The vorticity at which a superconducting ring nucleates in a non-uniform field

The linearized Ginzburg–Landau operator H = (−i∇ − A)² acts on the continuum ring 2/3 < r < 1, with ∂ψ/∂r = 0 at r = 2/3 and ∂ψ/∂r = −2ψ at r = 1. The field is B = 14 − 8r², in the hole too, plus a line of 0.5 flux quanta at the centre, so A_φ = 0.5/r + 7r − 2r³. Which angular factor e^(imφ) has the lowest level E, and what is E?

Bounds are rounded outwards (lower ones down, upper ones up). Gaps come from the printed numbers.

The enclosed flux is Φ = 0.5 + 7r² − 2r⁴ quanta, and sector m has the potential (m − Φ)²/r². Since 521/162 ≤ Φ ≤ 5.5, any m < 3 or m > 6 has a higher potential everywhere than the nearer of those two, and can't be lowest. Put r = 2/3 + (1/3)x and call the radial function f(x). For f > 0 obeying the boundary conditions, a sector's lowest level lies within the range of Hf/f (Barta). When its numerator and denominator are expanded in x^j(1 − x)^(n − j), with n the larger degree, Hf/f is a weighted mean of the ratios of their coefficients. Numerical solutions suggest separating the sectors at 7.1.

m = 4: Hf = [−(104976 + 104976x + 26244x²)f″ − (52488 + 26244x)f′ + (16129 − 95504x + 133756x² + 30688x³ − 22148x⁴ − 4928x⁵ + 784x⁶ + 256x⁷ + 16x⁸)f]/(11664 + 11664x + 2916x²), with f′(1) = −(2/3)f(1) and f′(0) = 0.
  f = 29 − 9x² + x⁴, f′ = −18x + 4x³,
  Hf/f = (2357309 + 64736x + 3418835x² + 279824x³ − 2249871x⁴ − 514608x⁵ + 355824x⁶ + 82464x⁷ − 28740x⁸ − 7232x⁹ + 640x¹⁰ + 256x¹¹ + 16x¹²)/(338256 + 338256x − 20412x² − 104976x³ − 14580x⁴ + 11664x⁵ + 2916x⁶).
The ratios are 2357309/338256 ≈ 6.97, 28352444/4397328 ≈ 6.45, 159713325/26025300 ≈ 6.14, 556636634/92711304 ≈ 6.00, 1331665515/221371056 ≈ 6.02, 2290171896/373189680 ≈ 6.14, 2883279294/455394636 ≈ 6.33, 2659118868/405248184 ≈ 6.56, 1771662699/260979084 ≈ 6.79, 826869708/118611216 ≈ 6.97, 255229461/36111744 ≈ 7.07, 46517490/6613488 ≈ 7.03, 3759453/551124 ≈ 6.82, all below 7.1.

m = 3: Hf = [−(104976 + 104976x + 26244x²)f″ − (52488 + 26244x)f′ + (1225 + 26320x + 143476x² + 20320x³ − 23444x⁴ − 4928x⁵ + 784x⁶ + 256x⁷ + 16x⁸)f]/(11664 + 11664x + 2916x²).
  f = 17 − 7x² + 2x³, f′ = −14x + 6x²,
  Hf/f = (1490489 + 1392224x + 1590709x² − 308742x³ − 1350240x⁴ + 60936x⁵ + 218076x⁶ − 8040x⁷ − 15072x⁸ − 224x⁹ + 400x¹⁰ + 32x¹¹)/(198288 + 198288x − 32076x² − 58320x³ + 2916x⁴ + 5832x⁵).
The ratios are 1490489/198288 ≈ 7.52, 17787603/2379456 ≈ 7.48, 97489844/12856644 ≈ 7.58, 322588404/41293476 ≈ 7.81, 712373598/87611220 ≈ 8.13, 1096556994/128948436 ≈ 8.50, 1194814800/134366364 ≈ 8.89, 917783784/99141084 ≈ 9.26, 485421417/50770476 ≈ 9.56, 167893803/17189820 ≈ 9.77, 34090956/3464208 ≈ 9.84, 3070548/314928 ≈ 9.75, all above 7.1.

m = 5: Hf = [−(104976 + 104976x + 26244x²)f″ − (52488 + 26244x)f′ + (83521 − 217328x + 124036x² + 41056x³ − 20852x⁴ − 4928x⁵ + 784x⁶ + 256x⁷ + 16x⁸)f]/(11664 + 11664x + 2916x²).
  f = 43 − x² − 18x³ + 11x⁴ − 2x⁵, f′ = −2x − 54x² + 44x³ − 10x⁴,
  Hf/f = (3801355 + 2307232x + 5669931x² − 7236378x³ + 3914939x⁴ − 3731058x⁵ + 1114608x⁶ + 594816x⁷ − 222876x⁸ − 26872x⁹ + 13856x¹⁰ + 960x¹¹ − 336x¹² − 32x¹³)/(501552 + 501552x + 113724x² − 221616x³ − 84564x⁴ + 52488x⁵ + 8748x⁶ − 5832x⁷).
The ratios are 3801355/501552 ≈ 7.58, 51724847/7021728 ≈ 7.37, 329862405/45253404 ≈ 7.29, 1294597705/177575652 ≈ 7.29, 3468957229/472905216 ≈ 7.34, 6675828723/901848816 ≈ 7.40, 9465368742/1266211764 ≈ 7.48, 9987658614/1324520100 ≈ 7.54, 7826708349/1031852844 ≈ 7.59, 4490387037/591105276 ≈ 7.60, 1830452661/241981344 ≈ 7.56, 501441921/67027176 ≈ 7.48, 82688283/11258676 ≈ 7.34, 6200145/866052 ≈ 7.16, all above 7.1.

m = 6: Hf = [−(104976 + 104976x + 26244x²)f″ − (52488 + 26244x)f′ + (203401 − 339152x + 114316x² + 51424x³ − 19556x⁴ − 4928x⁵ + 784x⁶ + 256x⁷ + 16x⁸)f]/(11664 + 11664x + 2916x²).
  f = 4 − x², f′ = −2x,
  Hf/f = (1023556 − 1041680x + 358839x² + 544848x³ − 192540x⁴ − 71136x⁵ + 22692x⁶ + 5952x⁷ − 720x⁸ − 256x⁹ − 16x¹⁰)/(46656 + 46656x − 11664x³ − 2916x⁴).
The ratios are 1023556/46656 ≈ 21.94, 9193880/513216 ≈ 17.91, 37043739/2519424 ≈ 14.70, 88741800/7266672 ≈ 12.21, 141114528/13632300 ≈ 10.35, 156994848/17373528 ≈ 9.04, 124662402/15224436 ≈ 8.19, 70024824/9051264 ≈ 7.74, 26602668/3490452 ≈ 7.62, 6141096/787320 ≈ 7.80, 649539/78732 ≈ 8.25, all above 7.1.

So the ground state has m = 4. Polynomials fitted to flatten Hf/f about the numerical energies, checked exactly, for it and for m = 5, which lies about 0.893 higher:
degree | E ≥ | E ≤ | m = 5 level ≥ | ≤ | E's gap/splitting | seconds
3 | 6.0 | 8.0 | 6.2 | 10.7 | 2.2 | 0.009
4 | 6.24 | 6.88 | 7.03 | 7.88 | 0.72 | 0.01
6 | 6.53935 | 6.54018 | 7.427 | 7.440 | 9.3e-4 | 0.02
8 | 6.53969 | 6.53989 | 7.43280 | 7.43367 | 2.2e-4 | 0.03
11 | 6.53978823 | 6.53978882 | 7.4332317 | 7.4332345 | 6.6e-7 | 0.03

The candidate sectors' lowest levels are about 8.622 (m = 3), 6.540 (m = 4), 7.433 (m = 5) and 11.214 (m = 6).

The lowest sector as B is scaled, with the flux line fixed:
factor | m | lower | upper
0.3 | 2 | 6.1464 | 6.1465
0.55 | 3 | 6.3756 | 6.3757
0.85 | 4 | 6.5008 | 6.5009
1 | 4 | 6.5397 | 6.5398
1.1 | 5 | 6.8908 | 6.8909